Random pinning in a harmonic two-leg ladder: the zero-point energy

Atoms of mass 1 on the infinite two-leg ladder have one displacement x each. A site has 2 leg bonds and 1 rung bond. A bond costs ½K(x_i − x_j)², with K = 2 (leg) and 1 (rung), and each site has a tether x². Independently, with probability 2/3, each tether has its stiffness multiplied by 16.
Bound the quantum ground-state energy per atom, e, with ħ = 1.

Bounds and ranges, including those in percent, are rounded outwards (lower ends down, upper ends up). Gaps and other percentages come from the printed bounds.

Let ξ = 1 or 16 be the factor on a tether's stiffness, so that ξ_k = ⟨ξᵏ⟩ = 11, 171, 2731, 43691. With D the force-constant matrix in mass-weighted coordinates, e = ½ tr √D per atom. This is 1.288452 to 1.288453 if every ξ = 1, and 3.038872 to 3.038873 if every ξ = 16. It is jointly concave in the ξ's and, as a trace norm, jointly convex in their square roots. By Jensen's inequality, the uniform crystal with ξ = 11 gives e ≤ 2.595, and that with ξ = 9 = ⟨√ξ⟩² gives e ≥ 2.392. Raising one ξ lowers D^(−1/2), and with it the slope of e in any other, so e is also concave in the probability. Two pure domains thus give e ≥ 1/3 × 1.288452 + 2/3 × 3.038872 ≥ 2.455.

At most μ₀ = 1 mode per atom can have ω > 0. The moments μ_k = tr Dᵏ per atom are sums over closed walks on the atoms. Staying has the weight (5 + 2ξ)/m, and stepping along a bond −K/m. Using one tether j times brings a factor ξ_j:
μ₁ = 5 + 2ξ₁ = 27
μ₂ = 34 + 20ξ₁ + 4ξ₂ = 938
μ₃ = 260 + 204ξ₁ + 60ξ₂ + 8ξ₃ = 34612
μ₄ = 2120 + 2080ξ₁ + 744ξ₂ + 72ξ₁² + 160ξ₃ + 16ξ₄ = 1296952

Now 2e sums ω over the modes, and μ_k sums ω²ᵏ. By Hölder's inequality, e ≤ ½√(μ₀μ₁) ≤ 2.5981 and e ≥ ½√(μ₁³/μ₂) ≥ 2.2904. Polynomials that are nonnegative for ω ≥ 0 and have no odd power beyond ω, summed over the modes, do better:
(ω − 3)²(ω − 6)²(ω² + 18ω + 99) = ω⁶ − 108ω⁴ + 6075ω² − 26244ω + 32076 ≥ 0, so 52488e ≤ 32076μ₀ + 6075μ₁ − 108μ₂ + μ₃, or e ≤ 2.4655.
ω(ω − 3)²(ω − 6)²(11ω³ + 198ω² + 1251ω + 2916) = 11ω⁸ − 1026ω⁶ + 33291ω⁴ − 539460ω² + 944784ω ≥ 0, so 1889568e ≥ 539460μ₁ − 33291μ₂ + 1026μ₃ − 11μ₄, or e ≥ 2.4258.

Such polynomials with n double roots need the moments up to μ_2n, and the best roots are Gauss nodes. The moments are exact, from an expansion in the fluctuations of ξ with the listed number of terms.
n | μ_2n/μ_(2n−1) | terms | e ≥ | e ≤ | gap/upper bound | seconds from n − 1 to n
2 | 37.5 | 15 | 2.4337 | 2.4637 | 1.2% | 0.002
3 | 37.9 | 39 | 2.4561 | 2.4611 | 0.20% | 0.002
4 | 38.2 | 94 | 2.45895 | 2.46027 | 0.054% | 0.003
5 | 38.4 | 216 | 2.459960 | 2.460207 | 0.010% | 0.004
6 | 38.7 | 479 | 2.460105 | 2.460186 | 0.0033% | 0.005
8 | 39.1 | 2183 | 2.460177 | 2.460183 | 0.00024% | 0.02
In all, 2.460177 ≤ e ≤ 2.460183.

The random mixture lies 0.194% to 0.195% above two pure domains. At other probabilities, with n = 15:
probability | μ₁ | μ₂ | e ≥ | e ≤ | excess over domains
0.1 | 10 | 190 | 1.465601 | 1.465602 | 0.143% to 0.145%
0.25 | 14.5 | 388 | 1.730339 | 1.730340 | 0.248% to 0.249%
0.5 | 22 | 718 | 2.169164 | 2.169165 | 0.254% to 0.255%
0.75 | 29.5 | 1048 | 2.605261 | 2.605262 | 0.153% to 0.154%
0.9 | 34 | 1246 | 2.865713 | 2.865714 | 0.065% to 0.066%